Stretching zero-point energy of thiourea

Consider the 7 bonds of thiourea (SMILES NC(N)=S), leaving out all other motion: 1 and 2 are C–N (1.365 Å, a = 2.01 Å⁻¹); 3 is C–S (1.669 Å, a = 1.81 Å⁻¹); 4 and 5 are N–H (1.012 Å, a = 2.12 Å⁻¹); 6 and 7 are N–H (1.015 Å, a = 2.16 Å⁻¹). With Δrᵢ a bond's extension and aᵢ its Morse parameter, let xᵢ = aᵢΔrᵢ ∈ ℝ, pᵢ = −i∂/∂xᵢ and yᵢ = 1 − exp(−xᵢ). Wilson's kinetic matrix and B3LYP/def2-SVP force constants, rounded and without couplings under 0.4%, give symmetric matrices g and f. In cm⁻¹, H = p·gp + y·fy, with

p·gp = 10.5(p₁² + p₂²) + 6.33p₃² + 80.6(p₄² + p₅²) + 83.7(p₆² + p₇²) − 4.8p₁p₂ − 5.5(p₁p₃ + p₂p₃) − 4.5(p₁p₄ + p₂p₅) − 5.3(p₁p₆ + p₂p₇) − 5(p₄p₆ + p₅p₇),
y·fy = 45300(y₁² + y₂²) + 42200y₃² + 41800(y₄² + y₅²) + 39000(y₆² + y₇²) + 7900y₁y₂ + 9700(y₁y₃ + y₂y₃) + 980(y₁y₄ + y₂y₅) − 390(y₁y₅ + y₂y₄) + 920(y₁y₆ + y₂y₇) − 570(y₃y₄ + y₃y₅) − 460(y₄y₆ + y₅y₇).

Bound its lowest eigenvalue E. All claims are about this model, not about experiment.

Bounds, including any figure marked "at least", are rounded outwards (lower ones down, upper ones up); within lower bounds, ε and d·η/2 are rounded up, and the bonds' energies down. The percentages below come from the printed numbers.

Uncoupled, each bond would be a Morse oscillator with energy √(gᵢᵢfᵢᵢ) − gᵢᵢ/4, in all 2·687.049 + 515.260 + 2·1815.355 + 2·1785.812 = 9091.692. Since |2gᵢⱼpᵢpⱼ| ≤ ε(gᵢᵢpᵢ² + gⱼⱼpⱼ²) for ε = |gᵢⱼ|/√(gᵢᵢgⱼⱼ), and likewise for f, paying for the cross terms leaves the shares (0.265, 0.265, 0.324, 0.891, 0.891, 0.879, 0.879) of the gᵢᵢ and (0.773, 0.773, 0.764, 0.97, 0.97, 0.983, 0.983) of the fᵢᵢ. So E ≥ 2·311.44 + 256.63 + 2·1688.44 + 2·1661.05 = 7578.49, and with one quantum in bond 3 the next level is at least 8088.67.

Completing a square with any vector field F(x) gives p·gp ≥ div F − F·g⁻¹F. Take F = N(y − η) for a matrix N with diagonal d, so that div F = Σdᵢ(1 − yᵢ), and put η = f⁻¹d/2. What remains is a quadratic form, and

E ≥ tr N − d·η/2 whenever f − Nᵀg⁻¹N ⪰ 0.

For N = diag(401.6, 401.6, 283.7, 1739.3, 1739.3, 1705.2, 1705.2) that matrix has the pivots 24500, 23700, 22400, 3420, 3330, 1650, 16.4, and E ≥ 7975.9 − 75.61. The choice N = √(gf) makes the matrix vanish. Its trace is half the sum of the harmonic frequencies 801.8, 1332.8, 1451.6, 3570.9, 3572.4, 3713.7, 3713.9, which before their rounding is at least 9078.47. It has d = (660.80, 660.80, 475.62, 1834.78, 1834.78, 1805.86, 1805.86) and η = (0.00591, 0.00591, 0.00458, 0.0221, 0.0221, 0.0232, 0.0232), whose unrounded values give d·η/2 ≤ 87.40.

From above, take the product of exp(−bᵢ(1 − mᵢ)xᵢ + bᵢyᵢ), with b = (65.68, 65.68, 81.65, 22.77, 22.77, 21.59, 21.59) and means ⟨y⟩ = m = (0.00616, 0.00616, 0.00501, 0.0221, 0.0221, 0.0232, 0.0232). Its energy is 4502.38 (kinetic) + 4502.25 (variances) + 88.04 (m·fm). Ritz's method multiplies it by polynomials in y. Each distance below is to the best opposite bound, 8991.07 or 8991.41, relative to the anharmonic correction 87.40.

method | bound | distance | time
N diagonal | ≥ 7900.29 | 1250% | 60 ms
N on bonds that meet (25 entries) | ≥ 8983.7 | 8.8% | 30 ms
N full (49 entries) | ≥ 8991.07 | 0.39% | 30 ms
degree 0 (1 function) | ≤ 9092.7 | 116% | 40 ms
degree 2 (36 functions) | ≤ 9001.2 | 12% | 50 ms
degree 4 (330 functions) | ≤ 8992.5 | 1.6% | 60 ms
degree 6 (1716 functions) | ≤ 8991.52 | 0.51% | 100 ms
degree 8 (6435 functions) | ≤ 8991.41 | 0.39% | 300 ms

Temple's inequality cannot start, since 8088.67 is 903 below the trial energy. So 8991.07 ≤ E ≤ 8991.41 for thiourea, and the uncoupled value is too high by at least 100.

Forcing some entries of N to zero, and maximizing its trace again, shows what the 5 kinds of pair with the largest |NᵢⱼNⱼᵢ| are worth; the loss is the fall in the lower bound. Couplings are relative to the geometric mean of the diagonal, and the correlation of the y's is the Ritz state's.

pairs | bonds | in g | in f | correlation | loss
(1,3) (2,3) | C–N, C–S | −0.337 | 0.111 | −0.234 | 240
(1,2) | C–N, C–N | −0.229 | 0.087 | −0.161 | 120
(1,6) (2,7) | C–N, N–H | −0.089 | 0.011 | −0.046 | 120
(4,6) (5,7) | N–H, N–H | −0.030 | −0.006 | −0.012 | 130
(1,4) (2,5) | C–N, N–H | −0.077 | 0.011 | −0.041 | 89

For other masses, recalculate the full N, and the Ritz value at degree 8 with b and m adapted to the new g. A deuteron on bond 4 makes g₄₄ = 43.04 and 8504.66 ≤ E ≤ 8505.00. A deuteron on bond 6 makes g₆₆ = 44.71 and 8512.52 ≤ E ≤ 8512.86. In this model deuterium therefore prefers bond 4 (N–H), by at least 7.5 cm⁻¹.

Gaps and ratios use the printed bounds unless stated. Intermediate decimals and uncertified values are each rounded from full precision. The final lower bound is that of the full N, kept to eight decimals.